The ground-state spin of spins 3/2 on a polyhedron of 10 triangles and 1 hexagon

All 9 sites have spin s = 3/2. H = Σ J Sᵢ·Sⱼ over 18 bonds:
J = 2 on 1–7, 2–7, 2–8, 3–8, 4–8, 4–9, 5–9, 6–7, 6–9
J = 1 on 1–2, 1–6, 2–3, 3–4, 4–5, 5–6
J = −1 on 7–8, 7–9, 8–9
Without diagonalizing, which total spin from 1/2 to 27/2 has the least energy E(S)? M is the total Sᶻ.

Bounds are rounded outwards (lower ones down, upper ones up). Differences and the percentage come from the printed bounds.

Lieb–Mattis fails on the loop 1–2–7–1, with its 3 antiferromagnetic bonds. A best collinear state turns 2, 4, 6 down and frustrates 1–7, 3–8, 5–9, for an energy −60.75 + 2×13.5 = −33.75 and |M| = 9/2. Others tie with it at |M| = 3/2.

S(A) sums the spins on the sites A, and a ⊗ b → c gives the sizes of two spins and of their sum. In a coupled state Sᵢ acts as gᵢS(A) (projection theorem), with g = 1 at first. Joining A to B adds the energy K times the product S(A)·S(B), where K = Σ J gᵢgⱼ over the bonds between them:
  Align S(1,3,5) to 9/2: g = 1/3.
  Align S(2,4,6) to 9/2: g = 1/3.
  Align S(7,8,9) to 9/2: g = 1/3, inner bonds −3×1×2.25 = −6.75.
  S(2,4,6) with S(7,8,9), 9/2 ⊗ 9/2 → 2: product (6 − 24.75 − 24.75)/2 = −21.75, K = 6×2×(1/3)×(1/3) = 4/3, energy −29; g scales by 1/2 and 1/2.
  S(1,3,5) with S(2,4,6,7,8,9), 9/2 ⊗ 2 → 5/2: product (8.75 − 24.75 − 6)/2 = −11, K = 6×1×(1/6)×(1/3) + 3×2×(1/6)×(1/3) = 2/3, energy −22/3.
So min E ≤ −6.75 − 29 − 22/3 = −517/12, with S = 5/2. A matrix-product state certifies E(5/2) ≤ −45. Any sector with a lower bound above that is out.

Split H − 5M into solvable pieces, whose minima add up to a lower bound. M′ is a piece's own M:
  −S₇·S₈ is least at 3/2 ⊗ 3/2 → 3: −2.25; likewise S₇·S₉ and S₈·S₉
  S₇·S(2,6) is least at 3/2 ⊗ 3 → 3/2: −6; likewise S₈·S(2,4) and S₉·S(4,6)
  0.5 S(1,2,7)² − 2.5M′ is least at spin 3/2: 0.5×3.75 − 2.5×(3/2) = −1.875; likewise S(1,6,7)², S(2,3,8)², S(3,4,8)², S(4,5,9)² and S(5,6,9)²
Bonds in several pieces get their full J: 2×1 = 2 on 1–7, 2–7 (and bonds equivalent by symmetry). The pieces' fields total 2×2.5 = 5 on every site. Subtract the squares' s(s+1) terms, 33.75. The sum is −3×2.25 − 3×6 − 6×1.875 − 33.75 = −69.75, so at M = S, E(S) ≥ −69.75 + 5S. That reaches −45 at S ≈ 4.95, and excludes S ≥ 11/2.

A moment bound minimizes ⟨H⟩ requiring only ⟨O†O⟩ ≥ 0 for spin polynomials O of a given degree (at degree 3, scalars and vectors on connected sites), and that S² acts as S(S+1) in the moments used. Optimality adds two facts about a sector's lowest state: ⟨[H, Sᵢ·Sⱼ×Sₖ]⟩ = 0, and ⟨[O, [H, O]]⟩ ≥ 0 for O = Σ c Sᵢ·Sⱼ. Certified bounds on E(S) (costs are for S = 5/2), with a dash where one wasn't run:
S | multiplets | degree 1 (9 moments, <0.1 s) ≥ | degree 2 (138, 0.1 s) ≥ | + optimality (138, 0.2 s) ≥ | + degree 3 (994, 2 s) ≥ | trial ≤
1/2 | 2400 | −60.066 | −45.116 | −45.027 | −44.638 | –
3/2 | 4269 | −61.251 | −45.602 | −45.499 | −45.139 | −44.925
5/2 | 5256 | −61.874 | −45.730 | −45.589 | −45.160 | −45.000
7/2 | 5300 | −61.121 | −44.559 | −44.430 | −44.051 | −43.920
9/2 | 4600 | −59.018 | −42.082 | – | – | –
The spins not listed are already excluded.

Degree 1 removes none; degree 2 removes S = 7/2 and 9/2; optimality removes none; degree 3 removes S = 1/2. E(5/2) is enclosed to 0.16 (0.36% of 45). The bounds don't decide between S = 3/2 and 5/2. The trial energy for S = 3/2 is 0.075 above that for 5/2, and E(3/2) is enclosed to 0.214.

Uncertified mean ⟨Sᶻᵢ⟩ at M = S = 5/2 in the last relaxation (trial state in brackets): 1.25 (1.26) on {1,3,5}, −0.11 (−0.06) on {2,4,6}, −0.31 (−0.36) on {7,8,9}. Over all sites they add up to M, apart from rounding.